18 spin-polarized electrons on Haldane's sphere at 2l = 37 with gate-screened repulsion in the n = 1 level

N = 18 spin-polarized electrons share the 38 orbitals of one Landau level on a sphere, a finite shell with l = 37/2. That is the value 2l = (7/3) N − 5 of Jain's ν = 3/7 state. With n_m the number of pairs of angular momentum 2l − m (m odd), and Haldane's pseudopotentials V_m as coefficients,
H = 0.3508 n₁ + 0.2523 n₃ + 0.1668 n₅ + 0.1288 n₇ + 0.1064 n₉ + 0.0914 n₁₁ + 0.0807 n₁₃ + 0.0727 n₁₅ + 0.0666 n₁₇ + 0.0618 n₁₉ + 0.058 n₂₁ + 0.055 n₂₃ + 0.0526 n₂₅ + 0.0507 n₂₇ + 0.0492 n₂₉ + 0.048 n₃₁ + 0.0473 n₃₃ + 0.0468 n₃₅ + 0.0465 n₃₇.
These are the rounded values for 1/r − 1/√(r² + 100) (in units of e²/εℓ) in the n = 1 Landau level, with r the chord in magnetic lengths ℓ and radius √(35/2). There is no neutralizing background. Bound the ground-state energy E.

Bounds are rounded outwards (lower ones down, upper ones up), and the certificate's constant down. Gaps come from the printed numbers, and the shares of the excess are rounded to sum to 100%.

The 19 numbers n_m ≥ 0 sum to 153. Spread evenly over the pair states they give 20.224, the mean energy of all 3.4×10¹⁰ states. The occupations 11000000011111111110000000000011111100 of the L_z orbitals give E ≤ 18.981. An unrestricted determinant (0.6 s) gives E ≤ 18.913. Gaps to the best upper bound are given as shares of the 1.311 gained below that mean.

Minimizing ⟨H⟩ over mean n_m, under conditions that every state obeys, bounds E from below. The rank-k density multipole has the square G_k = 18 + 2 Σ R_k(m) n_m ≥ 0, where the 6j symbol in R_k(m) = 38(−1)^m{37/2 37/2 37−m; 37/2 37/2 k} makes it a polynomial in x = (37 − m)(38 − m)/721.5 − 1: R₁ = x, R₂ = (1443 x² + 2 x − 481)/960.
With G₁ alone, the minimum 13.615 has n₁₁ ≈ 118.59 and n₁₃ = 585/17, where R₁ ≈ −0.027, −0.168 and G₁ = 0. Dually, with rounded multipliers, every V_m ≥ 0.0934 + 0.0757 R₁, and Σ R_k n_m ≥ −9, so E ≥ 153·0.0934 − 9·0.0757 ≥ 13.608.
With G₁ and G₂ alone, the minimum 15.945 has n₇ ≈ 85.21, n₉ ≈ 30.36 and n₃₇ ≈ 37.43, where R₂ ≈ −0.375, −0.477, 1.000 and G₁ = G₂ = 0. Dually, again with rounded multipliers, every V_m ≥ 0.1132 + 0.1100 R₁ + 0.0432 R₂, so E ≥ 153·0.1132 − 9·0.1532 ≥ 15.940.
With G₁, …, G₃ alone, the minimum 17.546 has n₁ ≈ 0.596, n₅ ≈ 77.76, n₁₉ ≈ 9.75 and n₂₁ ≈ 64.89, where R₃ ≈ 0.256, −0.449, 0.427, 0.333 and G₁ = G₂ = G₃ = 0.
With G₁, …, G₄ alone, the minimum 18.147 has n₁ ≈ 7.63, n₅ ≈ 60.43, n₁₅ ≈ 5.20, n₁₇ ≈ 64.98 and n₃₇ ≈ 14.76, where R₄ ≈ −0.048, −0.241, 0.081, −0.142, 1.000 and G₁ = G₂ = G₃ = G₄ = 0.
Each row gives the bound, and the multipole that its minimum violates most, both from unrounded n_m.
conditions | E ≥ | gap | worst multipole | time
G_k, k ≤ 1 | 13.615 | 404% | G₂ = −132 | <1 ms
G_k, k ≤ 2 | 15.945 | 226% | G₃ = −133 | 1 ms
G_k, k ≤ 3 | 17.546 | 104% | G₄ = −81 | 2 ms
G_k, k ≤ 4 | 18.147 | 58% | G₁₇ = −55 | 3 ms
G_k, k ≤ 5 | 18.218 | 53% | G₈ = −43 | 3 ms
G_k, k ≤ 6 | 18.218 | 53% | G₈ = −43 | 3 ms
G_k, k ≤ 8 | 18.222 | 53% | G₉ = −63 | 4 ms
G_k, k ≤ 10 | 18.245 | 51% | G₁₇ = −36 | 7 ms
G_k, k ≤ 12 | 18.268 | 49% | G₁₈ = −24 | 10 ms
G_k, k ≤ 16 | 18.269 | 49% | G₁₈ = −18 | 10 ms
G_k, k ≤ 20 | 18.297 | 47% | G₂₃ = −2.5 | 20 ms
G_k, k ≤ 28 | 18.297 | 47% | G₃₂ = −1.4 | 40 ms
G_k, k ≤ 37 | 18.298 | 47% | all ≥ 0 | 60 ms
Onsager's choice, subtracting the potential's own multipole expansion, gives 16.608 (gap 176%).

A rounded certificate for the full linear program subtracts
0.0833 G₁ + 0.0551 G₂ + 0.0264 G₃ + 0.0074 G₄ + 0.0021 G₇ + 0.0037 G₈ + 0.0035 G₉ + 0.0015 G₁₀ + 0.0007 G₁₆ + 0.0021 G₁₇ + 0.0016 G₁₈ + 0.0011 G₁₉ + 0.0001 G₂₃ + 0.0008 G₃₂
from H, leaving the constant −3.409200 and pair energies ≥ 0.141824. So E ≥ 153·0.141824 − 3.409200 ≥ 18.289. The best trial state's excess of 0.624 over that sits, by unrounded values, in G₂ (22%), G₃ (18%), G₁ (12%), n₃ (9%), G₄ (7%) and G₉ (7%), with the other 25% in smaller terms. The unrounded certificate, which isn't printed, proves the stronger 18.298.

For cubic O, O†O + OO† has no three-body part, so it constrains the n_m too. Its positivity for O = a†a†a† (T1: 51 blocks up to 6×6, 0.1 s) gives 18.461 (gap 34%). Adding O = a†a†a (T2: 55 blocks up to 19×19, 0.3 s) gives 18.588 (gap 25%). In all, 18.588 ≤ E ≤ 18.913, with the lower bound from the run with T2, whose own certificate isn't printed.

The mean n_m for m ≤ 19 at each optimum, and the structure factor from all the unrounded n_m (uncertified):
m | x | spread evenly | linear program | + T1, T2 | best trial
1 | 0.85 | 15.89 | 11.48 | 10.88 | 11.80
3 | 0.65 | 15.02 | 0 | 8.51 | 11.65
5 | 0.46 | 14.15 | 38.42 | 22.56 | 16.21
7 | 0.29 | 13.28 | 11.03 | 16.94 | 17.44
9 | 0.13 | 12.41 | 12.53 | 13.22 | 14.80
11 | −0.03 | 11.53 | 11.35 | 10.29 | 11.36
13 | −0.17 | 10.66 | 0 | 8.35 | 8.77
15 | −0.30 | 9.79 | 7.47 | 7.98 | 7.51
17 | −0.42 | 8.92 | 10.87 | 8.57 | 7.74
19 | −0.53 | 8.05 | 21.61 | 8.93 | 8.32
G_k/18 for k = 1, …, 12, linear program: 0, 0, 0, 0, 1.55, 2.52, 0, 0, 0, 0, 0.06, 2.62.
+ T1, T2: 0.00, 0.03, 0.10, 0.25, 1.64, 1.06, 0.55, 0.39, 0.37, 0.54, 0.80, 0.98.
Best trial: 0.05, 0.14, 0.24, 0.34, 1.58, 0.54, 0.51, 0.56, 0.64, 0.66, 0.70, 0.69.

Adding ⟨H⟩ ≤ 18.913 and extremizing each quantity proves that every ground state has 4.83 ≤ ⟨n₁⟩ ≤ 15.77, 5.33 ≤ ⟨n₃⟩ ≤ 26.76, 0.95 ≤ ⟨G₅⟩ ≤ 40.22 and G₁ ≤ 3.97. As L(L + 1) = 360.75 G₁, its angular momentum is L ≤ 37, out of a possible 180.